A wire network of nine cells at flux 3/8 per square

· · · 1
2 3 4 5
6 7 8 ·
6 9 · ·

Equal digits mark the unit squares of one cell, and thin wires follow the cells' outlines. With f = 3/8 flux quanta per square, bound the lowest eigenvalue λ of (−i d/ds − a)², where a is the vector potential along a wire and junctions are Kirchhoff. In a superconductor, λ sets the Little–Parks shift of Tc.

Bounds are rounded outwards (lower ones down, upper ones up). Percentages come from the printed bounds.

From the picture's lower left corner, the junctions are at A(1, 3), B(2, 3), C(3, 3), D(4, 3), E(0, 2), F(1, 2), G(2, 2), H(3, 2), I(1, 1), J(2, 1), K(1, 0). A ring of length P whose flux is δ from an integer costs at least (2πδ/P)². Share out each wire's kinetic energy among rings:

cells enclosed | wires | P | flux | level | share | share×level ≥
1 | CD CD′ | 4 | 3/8 | 9π²/256 | 1/3 | 0.115
2 | AE AF EF | 4 | 3/8 | 9π²/256 | 1/3 | 0.115
4 | BC BG CH GH | 4 | 3/8 | 9π²/256 | 1/6 | 0.057
5 | CD CH DH | 4 | 3/8 | 9π²/256 | 1/3 | 0.115
8 | GH GJ HJ | 4 | 3/8 | 9π²/256 | 1/6 | 0.057
9 | IJ IK JK | 4 | 3/8 | 9π²/256 | 1/3 | 0.115
4, 5 | BC BG CD DH GH | 6 | 3/4 | π²/144 | 1/6 | 0.011
2, 3, 6 | AB AE BG EK FG FI IK | 10 | 3/2 | π²/100 | 1/2 | 0.049
6, 7, 9 | EF EK FG GJ JK | 8 | 3/2 | π²/64 | 1/2 | 0.077
1, 4, 5, 8 | BC BG CD′ DH GJ HJ | 10 | 3/2 | π²/100 | 1/6 | 0.016
3, 4, 7, 8 | AB AF BC CH FI HJ IJ | 8 | 3/2 | π²/64 | 1/2 | 0.077

No wire's shares may exceed 1 in all, and each wire collects share×level from every ring through it. The phase θ is for later.

wire | cells beside it | ℓ | θ = 2πf∫x dy | share used | cost per probability
AB | 3 | 1 | 0 | 1 | 0.049 + 0.077 = 0.126
AE | 2 | 2 | 0 | 5/6 | 0.115 + 0.049 = 0.164
AF | 2, 3 | 1 | −3π/4 | 5/6 | 0.115 + 0.077 = 0.192
BC | 4 | 1 | 0 | 1 | 0.057 + 0.011 + 0.016 + 0.077 = 0.161
BG | 3, 4 | 1 | −3π/2 | 1 | 0.057 + 0.011 + 0.049 + 0.016 = 0.133
CD | 1, 5 | 1 | 0 | 5/6 | 0.115 + 0.115 + 0.011 = 0.241
CD′ | 1 | 3 | −3π/4 | 1/2 | 0.115 + 0.016 = 0.131
CH | 4, 5 | 1 | −9π/4 | 1 | 0.057 + 0.115 + 0.077 = 0.249
DH | 5 | 2 | −3π | 2/3 | 0.115 + 0.011 + 0.016 = 0.142
EF | 2, 6 | 1 | 0 | 5/6 | 0.115 + 0.077 = 0.192
EK | 6 | 3 | 0 | 1 | 0.049 + 0.077 = 0.126
FG | 3, 7 | 1 | 0 | 1 | 0.049 + 0.077 = 0.126
FI | 6, 7 | 1 | −3π/4 | 1 | 0.049 + 0.077 = 0.126
GH | 4, 8 | 1 | 0 | 1/2 | 0.057 + 0.057 + 0.011 = 0.125
GJ | 7, 8 | 1 | −3π/2 | 5/6 | 0.057 + 0.077 + 0.016 = 0.150
HJ | 8 | 2 | −9π/4 | 5/6 | 0.057 + 0.016 + 0.077 = 0.150
IJ | 7, 9 | 1 | 0 | 5/6 | 0.115 + 0.077 = 0.192
IK | 6, 9 | 1 | −3π/4 | 5/6 | 0.115 + 0.049 = 0.164
JK | 9 | 2 | −3π/2 | 5/6 | 0.115 + 0.077 = 0.192

The cheapest wire bounds the whole, so λ ≥ 0.125, set by GH. From above, London's trial state has constant modulus. If its phase winds (0, 0, 0, 1, 0, 1, 1, 0, 0) times around the cells, its loop currents 2πj obey Kirchhoff's equations, with lengths as resistances and winding − flux as the source:

4j₁ − j₅ = −3/8
4j₂ − j₃ − j₆ = −3/8
−j₂ + 4j₃ − j₄ − j₇ = −3/8
−j₃ + 4j₄ − j₅ − j₈ = 1 − 3/8
−j₁ − j₄ + 4j₅ = −3/8
−j₂ + 6j₆ − j₇ − j₉ = 1 − 3/4
−j₃ − j₆ + 4j₇ − j₈ − j₉ = 1 − 3/8
−j₄ − j₇ + 4j₈ = −3/8
−j₆ − j₇ + 4j₉ = −3/8

Thus j ≈ (−0.11773, −0.09892, −0.05882, 0.10904, −0.09592, 0.03815, 0.12961, −0.03409, −0.05181), and Σj×(right side) ≈ 0.33018. Times 4π², over the total length 27, this gives λ ≤ 0.4828. The windings (0, 0, 0, 0, 1, 1, 1, 0, 0) give the next-lowest value, 0.5255.

Solving on each wire gives an exact count. The levels below k² number Σ⌊kℓ/π⌋ plus the negative pivots of the Hermitian matrix with diagonal Σ cot kℓ and off-diagonals −Σexp(iθ)/sin kℓ.

Here every kℓ is below π, so only the pivots count.

k | pivots, A to K | count
0.5357 | 3.91, 4.07, 4.08, 1.69, 1.76, 4.13, 4.95, 2.78, 4.00, 2.75, 0.00048 | 0
0.5358 | 3.91, 4.07, 4.07, 1.69, 1.76, 4.13, 4.95, 2.78, 4.00, 2.75, −0.0014 | 1

The count gives 0.28697 ≤ λ ≤ 0.28709. The rings reach 44% of that upper bound, and London's exceeds it by 68%.

The three methods at this and other fields:

flux f | rings' bound, best shares | λ | London's bound | windings
1/16 | 0.0211 | 0.0388 to 0.0389 | 0.0398 | (0, 0, 0, 0, 0, 0, 0, 0, 0)
1/8 | 0.0627 | 0.135 to 0.136 | 0.159 | (0, 0, 0, 0, 0, 0, 0, 0, 0)
3/16 | 0.108 | 0.223 to 0.224 | 0.262 | (0, 0, 0, 0, 0, 1, 0, 0, 0)
1/4 | 0.155 | 0.263 to 0.264 | 0.369 | (0, 0, 0, 1, 0, 1, 0, 0, 0)
3/8 | 0.134 | 0.28697 to 0.28709 | 0.483 | (0, 0, 0, 1, 0, 1, 1, 0, 0)
1/2 | 0.154 | 0.295 to 0.296 | 0.505 | (0, 0, 1, 0, 1, 1, 0, 1, 1)